Sturmian bounds for H₆⁵⁺ as a piece of the square lattice

Nuclei 1–6, each of charge 1, are fixed in the xy plane at (0,0), (1,0), (1,1), (2,0), (2,1) and (3,1), in units of 1.5. An electron in ℝ³, at distances r₁, …, r₆ from them, has H = −½Δ − 1/r₁ − … − 1/r₆ in atomic units. We enclose its ground energy E.

Bounds are rounded outwards (lower ones down, upper ones up), and the ratios Mv/v up for E's lower bound and down for its upper one. Gaps and percentages of −E come from the printed bounds.

The point group C₂h makes the sites within {1,6}, {2,5} and {3,4} equivalent. The table gives the distances Rᵢⱼ, the potential of the other charges Zⱼ, and ⟨H⟩ (rounded up) in each nucleus's own 1s orbital. Distances, overlaps and matrices are shown rounded, but used unrounded.
site | to 1 | to 2 | to 3 | to 4 | to 5 | to 6 | Σ Zⱼ/Rᵢⱼ | 1s energy
1 | 0 | 1.5 | 2.12 | 3 | 3.35 | 4.74 | 1.98 | −2.37
2 | 1.5 | 0 | 1.5 | 1.5 | 2.12 | 3.35 | 2.77 | −2.99
3 | 2.12 | 1.5 | 0 | 2.12 | 1.5 | 3 | 2.61 | −2.89
Site 2 gives E ≤ −2.99, and merging all 6 units of charge gives E ≥ −18.

In the inner product of −½Δ + k²/2, k/rᵢ = Σₙ Pᵢₙ/n, where Pᵢₙ projects on the n² Sturmians of shell n about site i (hydrogen orbitals, all with exponent k). So H ≥ −k²/2 exactly when K = Σ ZᵢPᵢₙ/n is at most k (Birman–Schwinger). Past shell N, replacing 1/n by 1/(N+1) raises K and gives a lower bound on E, while replacing it by 0 gives an upper bound. As Σₙ Pᵢₙ = 1, either leaves a finite matrix.

For N = 1, K ≤ 3 + ½Σ ZᵢPᵢ₁, and that sum's nonzero eigenvalues are those of Mᵢⱼ = S(Rᵢⱼ)Zⱼ, with the overlap S(R) = (1+kR)e^(−kR). For a positive v, the top one lies between the least and greatest (Mv)ᵢ/vᵢ (Collatz–Wielandt). At k = 3.6, S(1.5) = 0.029, S(2.12) = 0.0042 and the rest are under 0.0005. Here are M, with its columns summed over equivalent sites, and a v:
M | 1,6 | 2,5 | 3,4 | v | Mv/v
1 | 1.000 | 0.029 | 0.004 | 1 | 1.034
2 | 0.029 | 1.004 | 0.058 | 1 | 1.091
3 | 0.004 | 0.058 | 1.004 | 1 | 1.067
So K ≤ 3 + 1.091/2 ≤ 3.6, and E ≥ −6.48.
For the upper bound, K ≥ Σ ZᵢPᵢ₁. At k = 1.75, S(1.5) = 0.263, S(2.12) = 0.115, S(3) = 0.033, S(3.35) = 0.019 and S(4.74) = 0.0023. Here are M, with its columns summed over equivalent sites, and a v:
M | 1,6 | 2,5 | 3,4 | v | Mv/v
1 | 1.002 | 0.282 | 0.148 | 7 | 1.779
2 | 0.282 | 1.115 | 0.525 | 13 | 1.751
3 | 0.148 | 0.525 | 1.115 | 12 | 1.770
So K reaches 1.751 ≥ 1.75, and E ≤ −1.53125.

More shells, with k tuned, give these bounds in interval arithmetic. Only functions invariant under C₂h are needed, as the ground state is positive.
N | functions | tail 6/(N+1) | lower | upper | gap/(−E) | time
1 | 3 | 3 | −6.26 | −1.54 | 135% | 30 ms
2 | 12 | 2 | −4.11 | −2.35 | 50% | 20 ms
3 | 30 | 3/2 | −3.66 | −2.95 | 20% | 20 ms
4 | 60 | 6/5 | −3.56 | −3.27 | 8.3% | 30 ms
6 | 168 | 6/7 | −3.510 | −3.462 | 1.4% | 60 ms
8 | 360 | 2/3 | −3.502 | −3.485 | 0.49% | 0.2 s
12 | 1092 | 6/13 | −3.4981 | −3.4930 | 0.15% | 1.8 s
14 | 1680 | 2/5 | −3.4975 | −3.4942 | 0.094% | 3.4 s
From N = 8 to 14 the gap falls like N^−2.9. The upper bound passes site 2's −2.99 by N = 4. An uncertified Ritz calculation in 294 Gaussians gives −3.4963.

A cut only misprices the weight beyond it. Here, uncertified, are the N = 14 trial state's weights ⟨Pᵢₙ⟩ in percent, the Gaussians' ⟨1/rᵢ⟩ = −∂E/∂Zᵢ, and the same derivative of the N = 2 lower bound.
site | n=1 | 2 | 3 | 4 | 5 | 6 | n>6 | ⟨1/rᵢ⟩ | at N=2
1 | 1.9 | 8.2 | 21.8 | 29.7 | 21.3 | 9.4 | 7.7 | 0.450 | 0.829
2 | 24.8 | 32.6 | 27.0 | 10.8 | 2.4 | 0.9 | 1.5 | 0.880 | 1.23
3 | 20.8 | 34.1 | 30.4 | 10.8 | 1.8 | 0.7 | 1.4 | 0.842 | 1.15
So ⟨−½Δ⟩ ≈ −3.496 + 2×0.450 + 2×0.880 + 2×0.842 ≈ 0.85. Cutting only some sites from 8 shells to 2 drops the lower bound from −3.502 to −3.824 for {1,6} (9.2% of −E), −3.572 for {2,5} (2.0%) and −3.568 for {3,4} (1.9%).

Taking one nucleus away, with the others fixed, releases its repulsion less the rise in E:
removed | N | new E | repulsion lost | net energy released
1 | 10 | [−3.0906, −3.0845] | [1.9803, 1.9804] | [1.5673, 1.5768]
2 | 10 | [−2.8108, −2.8022] | [2.7695, 2.7696] | [2.074, 2.087]
3 | 10 | [−2.8015, −2.7931] | [2.6094, 2.6095] | [1.905, 1.917]
Losing nucleus 2 provably releases most among these.